Which of P, Q, G, T1 and T2 are needed: 8 electrons in 6 orbitals of the molecule FC=NOCl

The molecule CHClFNO (SMILES FC=NOCl). It lies in the xy plane. Bond lengths in Å: C–N 1.25; O–Cl 1.82. We keep 8 electrons in 6 atom-centred combinations of RHF/6-31G* orbitals, and freeze the other 40. They are 1 = sp(O→Cl), 2 = p(Cl→O), 3 = sp(N), 4 = pz(C), 5 = pz(N), 6 = p(Cl).

H = Σ h_pq E_pq + ½ Σ (pq|rs)(E_pq E_rs − δ_qr E_ps), where E_pq = a_p†a_q + b_p†b_q, and a and b annihilate up and down electrons. Our bounds are for this finite model, defined by these rounded integrals, with h_pq = h_qp, (pq|rs) = (qp|rs) = (rs|pq) and all others zero. All energies are in millihartree.
h11 = −3113, h22 = −2747, h33 = −3203, h44 = −2218, h55 = −3099, h66 = −2540, h12 = −280, h13 = 113, h16 = −20, h23 = −3, h26 = −31, h36 = 13, h45 = −170
(11|11) = 897, (11|22) = 387, (11|33) = 342, (11|44) = 239, (11|55) = 365, (11|66) = 296, (22|22) = 589, (22|33) = 197, (22|44) = 185, (22|55) = 215, (22|66) = 488, (33|33) = 782, (33|44) = 329, (33|55) = 652, (33|66) = 175, (44|44) = 607, (44|55) = 366, (44|66) = 176, (55|55) = 733, (55|66) = 191, (66|66) = 532
(12|12) = 14, (13|13) = 4, (14|14) = 1, (15|15) = 3, (16|16) = 1, (23|23) = 1, (26|26) = 35, (34|34) = 2, (35|35) = 70, (45|45) = 7
(11|12) = 2, (11|13) = 18, (11|16) = 2, (11|23) = −7, (11|26) = 1, (11|36) = −4, (11|45) = −12, (22|12) = 25, (22|13) = 6, (22|23) = −7, (22|26) = −1, (22|36) = −3, (22|45) = −1, (33|12) = −2, (33|13) = −3, (33|16) = 4, (33|23) = −1, (33|26) = 6, (33|36) = 4, (33|45) = −10, (44|12) = 4, (44|13) = 1, (44|16) = 3, (44|23) = 2, (44|26) = 9, (44|36) = 1, (44|45) = 1, (55|12) = 1, (55|13) = −3, (55|16) = 4, (55|23) = −2, (55|26) = 8, (55|36) = 2, (55|45) = −4, (66|12) = 7, (66|13) = 4, (66|16) = −1, (66|23) = −6, (66|26) = −2, (66|36) = −2
(12|16) = 1, (12|26) = 1, (12|45) = 1, (13|16) = −1, (13|26) = −1, (14|15) = −1, (15|34) = 1, (15|35) = −5, (23|26) = −1, (23|45) = 1, (24|35) = 1, (25|35) = 2, (26|36) = −1, (26|45) = 1, (34|35) = −5, (35|56) = −1

We want the energy E of the lowest singlet to within 0.15. In which order should the standard conditions be added, and which make others redundant? The variational 2-RDM (two-electron reduced density matrix) lower bound, or bootstrap, is a semidefinite program. Its unknowns are the one- and two-body moments (expectation values), and it minimizes ⟨H⟩ under conditions that the true state meets. The moments that it finds, the minimizer, need not be those of any state. They can be taken real, and averaged over spin rotations and the changes of orbitals' signs that leave H unchanged. They obey the sum rules ⟨N⟩ = 8, ⟨E_pq N⟩ = 8⟨E_pq⟩ and ⟨S²⟩ = 0, with ⟨b_p†a_q S₊⟩ = 0 since S₊ = Σ a_p†b_p annihilates a singlet. The usual conditions are ⟨O†O⟩ ≥ 0 for every O that removes two electrons (the P condition), adds two (Q) or moves one (G), and each splits into a singlet and a triplet block by the spin of O. We start with Q alone. We leave aside doublet T2, which is by far the largest block. At each step we try several further conditions, and keep the cheapest that meets the target, or else the cheapest that gains at least half as much as the best.

For orbital 1, say, α1 = a1†a1, β1 = b1†b1, α1′ = 1 − α1, n1 = E11, m1 = 2 − n1, q1 = n1 − 1, S1 is its spin, and s1 projects on single occupation. A configuration lists the number of electrons in each orbital. The upper bound comes from a trial state, here the lowest singlet eigenvector, at −14340.610. Its main configurations, with their weights rounded down, are 112112 38.4%, 202112 12.2%, 112022 11.9%, 022112 7.7%, 112202 7.0%, 211112 4.7%. Numbers are computed in floating point unless they are called proved. Proved bounds are rounded outwards. Unproved energies and gains can be off by 1 in their last digit, as we round them so that they add up. Working uses the printed numbers, an expectation value given without working uses the unrounded moments, and a 0 may be a small number rounded.

Step 1. Q alone gives −14840.210, which leaves a gap of 499.600. We show a few of the moments, rounded, in units of 10⁻³. We mostly pick ones that differ a lot from the trial state's, or that a test below depends on.
moment | meaning | trial state | minimizer
s4 | pz(C) singly occupied | 661 | 1242
q4q5 | excess electrons in pz(C) times excess electrons in pz(N) | −337 | −1000
S1·S4 | spin correlation of sp(O→Cl) and pz(C) | 0 | −508
S4·S5 | spin correlation of pz(C) and pz(N) | −496 | 0
E21 | an electron from sp(O→Cl) to p(Cl→O) | 885 | 958
E21² | a pair from sp(O→Cl) to p(Cl→O) | 292 | 0
E54m4 | an electron from pz(C) to pz(N), times holes in pz(C) | 536 | 0
Against the trial state, the minimizer changes the terms of H that move no electrons by −508.65. Among the others, it saves most on moving an electron from sp(O→Cl) to p(Cl→O) (−17.11).

To find the numbered tests, we scan thousands of simple inequalities at the minimizer, and pick a few that it breaks, favouring short ones with a large estimated gain.

(1) This tests the amplitude for moving an electron from pz(C) to pz(N) with the P operators u = a4b4, v = a4b5 and w = b4a5.
⟨u†u⟩ = ⟨α4β4⟩ = −242, which is already impossible
⟨v†v⟩ = ⟨α4β5⟩ = 0
⟨w†w⟩ = ⟨β4α5⟩ = 0
⟨u†v⟩ = ⟨b5†b4α4⟩ = 476
⟨u†w⟩ = ⟨−a5†a4β4⟩ = −476
⟨v†w⟩ = ⟨−a4†b5†b4a5⟩ = 0
For O = u − v + w, ⟨O†O⟩ = −242 + 0 + 0 − 2(476) + 2(−476) − 2(0) = −2146, which is impossible. The trial state gives 654.

(2) X = q4 + q5, the electrons in pz(C) and pz(N) less 2, takes integer values, so X² ≥ X.
⟨X⟩ = ⟨q4 + q5⟩ = −242 + 242 = 0
⟨X²⟩ = ⟨2 − s4 − s5 + 2 q4q5⟩ = 2000 − 1242 − 758 + 2(−1000) = −2000
⟨½X(X − 1)⟩ = ½(−2000) − ½(0) = −1000, which is impossible. The trial state gives 0.7.

Erdahl's T1 condition is ⟨O†O + OO†⟩ ≥ 0 for any sum O of products of three annihilators. The three-body terms cancel. T2 is like T1, but for products of a creator followed by two annihilators. Doublet or quartet limits O to that spin.
A condition's cost is its number of Lagrange multipliers: one for an equation or inequality, and r(r + 1)/2 for each spin block with r rows, which makes 2034 for P, Q and G. Its least eigenvalue is that of its matrix at the current minimizer, in the moments' units, with a row for each distinct product of operators. Its gain is the rise in the bound when we add it and solve again.
condition | cost | least eigenvalue | gain
singlet P | 231 | −982 | 452.588
triplet P | 120 | 0 | 0.000
singlet G | 666 | −1982 | 494.524
triplet G | 666 | −991 | 454.967
doublet T1 | 2485 | −991 | 494.552
quartet T1 | 210 | 0 | 0.000
quartet T2 | 4095 | −991 | 496.348
We keep singlet P, and the gap falls to 47.012.

Step 2.
moment | meaning | trial state | minimizer
q1q4 | excess electrons in sp(O→Cl) times excess electrons in pz(C) | −5 | 299
q1q5 | excess electrons in sp(O→Cl) times excess electrons in pz(N) | 5 | −285
q2q4 | excess electrons in p(Cl→O) times excess electrons in pz(C) | −24 | −409
q2q5 | excess electrons in p(Cl→O) times excess electrons in pz(N) | 24 | 412
E13 | an electron from sp(N) to sp(O→Cl) | −324 | −371

(3) This tests the amplitude for moving two electrons from p(Cl→O) and pz(C) to sp(O→Cl) and pz(N) with the T2 operators u = b4†a1a5, v = b4†a3a5 and w = b5†a2a5, writing (u,v) for ⟨u†v + vu†⟩.
(u,u) = ⟨α1β4′α5 + α1′β4α5′⟩ = ⟨β4 − α1β4 + α1α5 − β4α5⟩ = 454 − 343 + 245 − 363 = −7, which is already impossible
(v,v) = ⟨α3β4′α5 + α3′β4α5′⟩ = ⟨α5 + α3′β4 − α3′α5 − β4α5⟩ = 551 + 19 − 78 − 363 = 129
(w,w) = ⟨α2α5β5′ + α2′α5′β5⟩ = ⟨β5 + α2α5 − α2β5 − α5β5⟩ = 551 + 384 − 376 − 195 = 364
(u,v) = ⟨−a1†a3β4 + a1†a3α5⟩ = −(−38) + (−148) = −110
(u,w) = ⟨−a1†b5†b4a2⟩ = −139
(v,w) = ⟨−a2†b4†b5a3⟩ = −42
For O = 2u + v + w, (O,O) = 4(−7) + 129 + 364 + 4(−110) + 4(−139) + 2(−42) = −615, which is impossible. The trial state gives 182.

(4) This tests the amplitude for moving two electrons from p(Cl→O) and pz(C) to sp(O→Cl) and pz(N) with the T1 operators u = a1a5b5, v = a2b4a5 and w = a3a5b5.
(u,u) = ⟨α1α5β5 + α1′α5′β5′⟩ = ⟨1 − α1 − α5 − β5 + α1α5 + α1β5 + α5β5⟩ = 1000 − 589 − 551 − 551 + 245 + 253 + 195 = 2
(v,v) = ⟨α2β4α5 + α2′β4′α5′⟩ = ⟨1 − α2 − β4 − α5 + α2β4 + α2α5 + β4α5⟩ = 1000 − 503 − 454 − 551 + 128 + 384 + 363 = 367
(w,w) = ⟨α3α5β5 + α3′α5′β5′⟩ = ⟨α3′ − α3′α5 − α3′β5 + α5β5⟩ = 91 − 78 − 80 + 195 = 128
(u,v) = ⟨−a1†b5†b4a2⟩ = −139
(u,w) = ⟨−a1†a3 + a1†a3α5 + a1†a3β5⟩ = −(−185) + (−148) + (−151) = −114
(v,w) = ⟨−a2†b4†b5a3⟩ = −42
For O = 2u + v + w, (O,O) = 4(2) + 367 + 128 + 4(−139) + 4(−114) + 2(−42) = −593, which is impossible. The trial state gives 184.

condition | cost | least eigenvalue | gain
triplet P | 120 | 4.6 | 0.000
singlet G | 666 | −288 | 45.529
triplet G | 666 | −16 | 3.798
doublet T1 | 2485 | −123 | 41.964
quartet T1 | 210 | 0 | 0.000
quartet T2 | 4095 | −125 | 43.971
The last addition has cut the gain of triplet G from 454.967 to 3.798. We keep singlet G, and the gap falls to 1.483.

Step 3. The unit is now 10⁻⁵.
moment | meaning | trial state | minimizer
m3q5 | holes in sp(N) times excess electrons in pz(N) | 3055 | 3630
S1·S4 | spin correlation of sp(O→Cl) and pz(C) | −25 | −3099
S1·S5 | spin correlation of sp(O→Cl) and pz(N) | 17 | 3046
S2·S5 | spin correlation of p(Cl→O) and pz(N) | −370 | −3624
E13 | an electron from sp(N) to sp(O→Cl) | −32414 | −33049

(5) This tests the amplitude for moving two electrons from sp(N) and pz(C) to p(Cl→O) and pz(N) with the T1 operators u = b3a4a5 and v = a2a5b5.
(u,u) = ⟨β3α4α5 + β3′α4′α5′⟩ = ⟨β3′ − β3′α4 − β3′α5 + α4α5⟩ = 6765 − 2463 − 4504 + 175 = −27, which is already impossible
(v,v) = ⟨α2α5β5 + α2′α5′β5′⟩ = ⟨1 − α2 − α5 − β5 + α2α5 + α2β5 + α5β5⟩ = 100000 − 49514 − 55161 − 55161 + 26838 + 29255 + 22126 = 18383
(u,v) = ⟨a2†b5†b3a4⟩ = 809
For O = 20u − v, (O,O) = 400(−27) + 18383 − 40(809) = −24777, which is impossible. The trial state gives 14415.

(6) This tests the spins and occupations of p(Cl→O), pz(C) and pz(N) with the T2 operators u = b5†a4a5 and v = b2†a2a4.
(u,u) = ⟨α4α5β5′ + α4′α5′β5⟩ = ⟨β5 + α4α5 − α4β5 − α5β5⟩ = 55161 + 175 − 33248 − 22126 = −38, which is already impossible
(v,v) = ⟨α2β2′α4 + α2′β2α4′⟩ = ⟨β2 − α2β2 + α2α4 − β2α4⟩ = 49514 − 16984 + 22780 − 20394 = 34916
(u,v) = ⟨a2†b5†b2a5⟩ = 2416
For O = 20u − v, (O,O) = 400(−38) + 34916 − 40(2416) = −76924, which is impossible. The trial state gives 28508.

condition | cost | least eigenvalue | gain
triplet P | 120 | 175 | 0.000
triplet G | 666 | −764 | 0.149
doublet T1 | 2485 | −403 | 0.868
quartet T1 | 210 | 0.03 | 0.000
quartet T2 | 4095 | −839 | 1.110
We keep doublet T1, and the gap falls to 0.615.

Step 4.
moment | meaning | trial state | minimizer
S1·S5 | spin correlation of sp(O→Cl) and pz(N) | 17 | 92
S2·S4 | spin correlation of p(Cl→O) and pz(C) | 357 | 476
S3·S6 | spin correlation of sp(N) and p(Cl) | 0 | 16
E13 | an electron from sp(N) to sp(O→Cl) | −32414 | −32591
E54n5 | an electron from pz(C) to pz(N), times electrons in pz(N) | 53622 | 53520
Against the trial state, the minimizer changes the terms of H that move no electrons by −0.69. Among the others, it saves most on moving an electron from sp(N) to sp(O→Cl) (−0.44), then a pair from sp(N) to pz(N) (−0.17), then a pair from p(Cl) to p(Cl→O) (−0.15).

(7) This tests the amplitude for moving an electron from pz(C) to pz(N) with the T2 operators u = b5†a4a5, v = b4†a4a5 and w = b3†a3a4.
(u,u) = ⟨α4α5β5′ + α4′α5′β5⟩ = ⟨β5 + α4α5 − α4β5 − α5β5⟩ = 4
(v,v) = ⟨α4β4′α5 + α4′β4α5′⟩ = ⟨β4 − α4β4 + α4α5 − β4α5⟩ = 23
(w,w) = ⟨α3β3′α4 + α3′β3α4′⟩ = ⟨α3′ − α3′β3′ − α3′α4 + β3′α4⟩ = 5978
(u,v) = ⟨b5†b4 − b5†b4α4 − b5†b4α5⟩ = 22
(u,w) = ⟨a3†b5†b3a5⟩ = −267
(v,w) = ⟨a5†b3†b4a3⟩ = 70
For O = 15u − 9v + w, (O,O) = 225(4) + 81(23) + 5978 − 270(22) + 30(−267) − 18(70) = −6469, which is impossible. The trial state gives 2603.

(8) The spin of sp(N) can couple to p(Cl) only while that holds one electron, and S3·S6 is −¾ in a singlet and ¼ in a triplet. So S3·S6 ≤ ¼ s6.
⟨¼ s6 − S3·S6⟩ = ¼(43) − 16 = −5.25, which is impossible. The trial state gives 1.3.

condition | cost | least eigenvalue | gain
triplet P | 120 | 134 | 0.000
triplet G | 666 | −11 | 0.004
quartet T1 | 210 | 1.8 | 0.000
quartet T2 | 4095 | −73 | 0.380
We keep quartet T2, and the gap falls to 0.235.

In one more step we solve with 3 conditions, but find none that narrows the gap, so we stop.

The bound falls short of the target.

T2′ extends T2 by letting each of its two squares add its own single annihilators, on any of the same orbitals, to O.
We are left with singlet Q, triplet Q, singlet P, singlet G, doublet T1 and quartet T2, which cost 7828 and leave 0.235. For comparison, P, Q and G leave 1.334, and all nine blocks leave 0.235. Adding all of T2′ to those, at a cost of 30201, would leave 0.020.

For the conditions that we kept, the Lagrange multipliers write H as a constant plus terms with nonnegative expectation values (a sum-of-squares certificate, too long to print). Rounding them and the trial state, checking in exact arithmetic and rounding the result outwards proves −14340.845 ≤ E ≤ −14340.609.
Evaluating the certificate in the trial state shows where the remaining gap is, rounded so as to add up: 0.017 in singlet Q, 0.005 in triplet Q, 0.124 in singlet G, 0.023 in doublet T1 and 0.066 in quartet T2. The other condition has under 0.001.